Casimir bounds for Mn₅Cr as a 6-site fragment of the face-centred cubic lattice

Sites 1, 2, 3, 5, 6 are Mn²⁺ (s = 5/2); site 4 is Cr³⁺ (s = 3/2). H = Σ J Sᵢ·Sⱼ over 8 bonds (model values, cm⁻¹):
J = 6 on 1–3, 2–3, 2–6, 5–6
J = 4 on 2–4
J = 3 on 1–2, 2–5, 3–6
Bound E₀, the lowest of its 31,104 energies, by splitting H into solvable pieces.

Bounds are rounded outwards (lower ones down, upper ones up). Gaps, the slack and its shares come from the printed numbers.

If H is a sum of pieces, E₀ is at least the sum of their lowest eigenvalues. S(A) sums the spins on the sites A, so S(A)² = Σ s(s+1) + 2Σ Sᵢ·Sⱼ. Two such spins of sizes a and b, coupled to c (written a ⊗ b → c), have S(A)·S(B) = [c(c+1) − a(a+1) − b(b+1)]/2. Images are under (1 5)(3 6).

Minimizing each bond, E₀ ≥ −3×3×(5/2)×(5/2 + 1) − 4×6×(5/2)×(5/2 + 1) − 4×(3/2)×(5/2 + 1) = −309.75. That would need S₂·S(1,3,4,5,6) = −4×8.75 − 5.25 = −40.25, below its minimum −31.25.

A star is a site with some of its neighbours. A linear program shares the couplings among stars:
  1.5 S₂·S(1,3,4,5,6) ≥ −1.5×(5/2)×(23/2 + 1) = −46.875
  1.5 S₃·S(1,2,6) ≥ −1.5×(5/2)×(15/2 + 1) = −31.875; likewise S₆·S(2,3,5)
  1.5 S₁·S(2,3) ≥ −1.5×(5/2)×(5 + 1) = −22.5; likewise S₅·S(2,6)
  3 S₃·S(1,2) ≥ −3×(5/2)×(5 + 1) = −45; likewise S₆·S(2,5)
  2.5 S₂·S₄ ≥ −2.5×(3/2)×(5/2 + 1) = −13.125
Pairs in several pieces get their full J: 2×1.5 = 3 on 1–2, 3–6; 3 + 2×1.5 = 6 on 1–3, 2–3; 2.5 + 1.5 = 4 on 2–4 (and pairs equivalent by symmetry). So E₀ ≥ −46.875 − 2×31.875 − 2×22.5 − 2×45 − 13.125 = −258.75. No weights do better: ⟨Sᵢ·Sⱼ⟩ = −6.5 on 1–2, 2–3, 2–5, 2–6; −8.5 on 1–3, 5–6; −5.25 on 2–4; −6.25 on 3–6 obeys all such inequalities at this energy. But it makes S(1,2,3)² = 26.25 + 2×(−2×6.5 − 8.5) = −16.75, below its minimum 0.75.

Adding triangles:
  1.5 S(1,2,3)² ≥ 1.5×(1/2)×(3/2) = 1.125; likewise S(2,5,6)²
  1.5 S(2,3,6)² ≥ 1.5×(1/2)×(3/2) = 1.125
  3 S₁·S₃ ≥ −3×(5/2)×(5/2 + 1) = −26.25; likewise S₅·S₆
  4 S₂·S₄ ≥ −4×(3/2)×(5/2 + 1) = −21
Pairs in several pieces get their full J: 2×3 = 6 on 1–3, 2–3 (and pairs equivalent by symmetry). Subtract the squares' s(s+1) terms, 13.5×8.75 = 118.125. So E₀ ≥ 2×1.125 + 1.125 − 2×26.25 − 21 − 118.125 = −188.25. Bicliques such as S(1,6)·S(2,3) gain nothing.

S(A)², S(B)² and S(A)·S(B) commute, so mixed pieces are solvable too, bonded or not:
  1.1 S₂·S(1,3,4,5,6) + 0.3 S(1,3,4,5,6)² is least at 5/2 ⊗ 9/2 → 2: 1.1×(−13.75) + 0.3×24.75 = −7.7
  1.45 S(2,3)·S(1,4,6) + 1.5 S(2,3)² + 0.3 S(1,4,6)² is least at 3 ⊗ 13/2 → 7/2: 1.45×(−22.5) + 1.5×12 + 0.3×48.75 = 0 [2 images]
  −0.6 S(1,3)·S(5,6) + 0.25 S(1,3)² + 0.25 S(5,6)² is least at 5 ⊗ 5 → 10: −0.6×25 + 0.25×30 + 0.25×30 = 0
  0.45 S₂·S(1,3) + 0.775 S(1,3)² is least at 5/2 ⊗ 1 → 3/2: 0.45×(−3.5) + 0.775×2 = −0.025 [2 images]
  −0.6 S₃·S(4,5) + 0.25 S(4,5)² is least at 5/2 ⊗ 3 → 11/2: −0.6×7.5 + 0.25×12 = −1.5 [2 images]
  −1.7 S₄·S(1,3) + 0.95 S(1,3)² is least at 3/2 ⊗ 1 → 5/2: −1.7×1.5 + 0.95×2 = −0.65 [2 images]
  −0.35 S₄·S(3,6) + 0.05 S(3,6)² is least at 3/2 ⊗ 5 → 13/2: −0.35×7.5 + 0.05×30 = −1.125
Pairs in several pieces get their full J: 1.45 + 1.1 + 0.45 = 3 on 1–2; 1.9 + 1.55 + 1.45 + 0.6 + 0.5 = 6 on 1–3; 2×0.6 + 0.5 − 1.7 = 0 on 1–4; 0.6 − 0.6 = 0 on 1–5; 2×0.6 − 2×0.6 = 0 on 1–6; 3 + 1.45 + 1.1 + 0.45 = 6 on 2–3; 2×1.45 + 1.1 = 4 on 2–4; 1.45 + 2×0.6 − 0.35 − 0.6 − 1.7 = 0 on 3–4; 2×1.45 + 0.6 + 0.1 − 0.6 = 3 on 3–6 (and pairs equivalent by symmetry). Subtract the squares' s(s+1) terms, 16.9×8.75 + 1.4×3.75 = 153.125. So E₀ ≥ −7.7 − 2×0.025 − 2×1.5 − 2×0.65 − 1.125 − 153.125 = −166.3.

Any state's mean energy bounds E₀ from above. A collinear state with 2, 3, 5 down frustrates 2–3, 2–5 and gives −3×37.5 − 2×18.75 − 15 + 18.75 + 37.5 = −108.75. In a coupled state Sᵢ acts as gᵢS(A) (projection theorem), with g = 1 at first. Joining A to B adds the energy K times the product S(A)·S(B), where K = Σ J gᵢgⱼ over the bonds between them:
  Align S(1,6) to 5: g = 1/2.
  Align S(3,5) to 5: g = 1/2.
  S(1,6) with S(3,5), 5 ⊗ 5 → 3: product (12 − 30 − 30)/2 = −24, K = 2×6×(1/2)×(1/2) + 3×(1/2)×(1/2) = 3.75, energy −90; g scales by 1/2 and 1/2.
  S(1,3,5,6) with S₄, 3 ⊗ 3/2 → 9/2: product (24.75 − 12 − 3.75)/2 = 4.5, K = 0, energy 0; g scales by (12 + 4.5)/24.75 = 2/3 and 1/3.
  S(1,3,4,5,6) with S₂, 9/2 ⊗ 5/2 → 2: product (6 − 24.75 − 8.75)/2 = −13.75, K = 2×3×(1/6) + 2×6×(1/6) + 4×(1/3) = 13/3, energy −715/12.
So E₀ ≤ −90 − 715/12 = −1795/12, with S = 2.

method | certified E₀ | relative gap to −157.09
8 bonds | ≥ −309.75 | 97.2%
+ 36 stars | ≥ −258.75 | 65%
+ 3 triangles | ≥ −188.25 | 20%
+ 2 bicliques | ≥ −188.25 | 20%
11 pieces as above | ≥ −166.30 | 5.9%
best mixed pieces found (<0.1 s) | ≥ −165.80 | 5.5%
SDP, ⟨O†O⟩ ≥ 0 for O linear in the spins (9 moments, <0.1 s) | ≥ −179.70 | 14%
SDP, O quadratic (75 moments, <0.1 s) | ≥ −158.72 | 1.0%
collinear | ≤ −108.75 | 31%
coupled | ≤ −149.58 | 4.8%
diagonalization (blocks ≤ 446, 0.2 s) | −157.10 to −157.09 | 0

Uncertified ⟨Sᵢ·Sⱼ⟩, averaged over images, in the ground state (coupled state in brackets): 0.36 (−2.29) on 1–2, −7.35 (−6.00) on 1–3, −3.58 (−2.29) on 2–3, −4.69 (−4.58) on 2–4, −3.11 (−6.00) on 3–6. The last split's slack, −157.09 + 166.3 = 9.21, divides among its pieces by how far their means in that state (from unrounded correlations) exceed their minima:
piece | mean | minimum | share with images
1.45 S(2,3)·S(1,4,6) + 1.5 S(2,3)² + 0.3 S(1,4,6)² | 1.43 | 0 | 31%
−1.7 S₄·S(1,3) + 0.95 S(1,3)² | 0.23 | −0.65 | 19%
0.45 S₂·S(1,3) + 0.775 S(1,3)² | 0.72 | −0.025 | 16%
−0.6 S(1,3)·S(5,6) + 0.25 S(1,3)² + 0.25 S(5,6)² | 1.27 | 0 | 14%
−0.6 S₃·S(4,5) + 0.25 S(4,5)² | −0.88 | −1.5 | 13%
−0.35 S₄·S(3,6) + 0.05 S(3,6)² | −0.65 | −1.125 | 5%
1.1 S₂·S(1,3,4,5,6) + 0.3 S(1,3,4,5,6)² | −7.59 | −7.7 | 1%
Rounding makes the shares total 99%.

Diagonalization finds S = 1 for the ground state, not the coupled state's 2. It puts other total spins, led by 0, above −156.90, so at least 0.19 cm⁻¹ higher.